Onsager's bound for 12 line charges in a round harmonic trap

12 classical line charges (or point vortices) move in a plane: 8 of kind A (charge q = 1, stiffness s = 1) and 4 of kind B (charge q = 1, stiffness s = 4). A pair at distance r has the energy −qq′ ln r, and the trap gives each particle qsρ²/2, where ρ is its distance from the centre. Enclose the lowest energy E₀.

Bounds are rounded outwards (lower ones down, upper ones up). Percentage gaps come from the printed bounds.

Onsager's idea is to smear each charge over a disc of radius a. By Newton's theorem that can only lower the repulsions, and it adds the self-energy q²(1/8 − ½ ln a). The result is a charged fluid, whose energy is convex in its density, so it can't lie below the fluid's equilibrium.

The fluid. A layer that encloses the charge y balances at ρ² = y/s, and adds (y/2)(1 − ln(y/s)) per unit charge, whose integral is y²(3/8 − ¼ ln(y/s)). Stiffer kinds lie inside, with empty gaps between them.
kind | y | ρ | energy
B | 0 to 4 | 0 to 1 | 6.0000
A | 4 to 12 | 2 to 3.464 | −35.9115
The total is −29.9115.

Smearing also raises a particle's trap energy by (1/4)qsa². The two costs are least at a² = q/s, when the disc has the fluid's density, and then total q²(3/8 − ½ ln a). The table uses the unrounded a.
kind | a | cost each | cost in all
A | 1 | 0.375 | 3.0000
B | 0.5 | 0.721574 | 2.8863
Subtracting 5.8863 gives E₀ ≥ −35.798.

The best of 300 numerical descents gives −35.798 ≤ E₀ ≤ −35.595. Its particles lie at these ρ:
kind | fluid | crystal | 2a | median distance to the nearest particle of any kind
A | 2.00–3.46 | 8 at 2.74 | 2.00 | 2.09
B | 0.00–1.00 | 4 at 0.61 | 1.00 | 0.87

Overlapping discs account for 1.9% of the gap (uncertified, from unrounded values): 4 BB pairs within 1.00, the closest at 0.87. The rest is the smeared crystal's energy above the fluid's. Relative to Σq² = 12, the gap is 1.7%. Other shapes, each at its best size, do no better:
smearing | lower bound | gap
hollow rings | −36.378 | 6.5%
Gaussian clouds | −36.030 | 3.6%
discs of one radius, 0.707 | −36.491 | 7.5%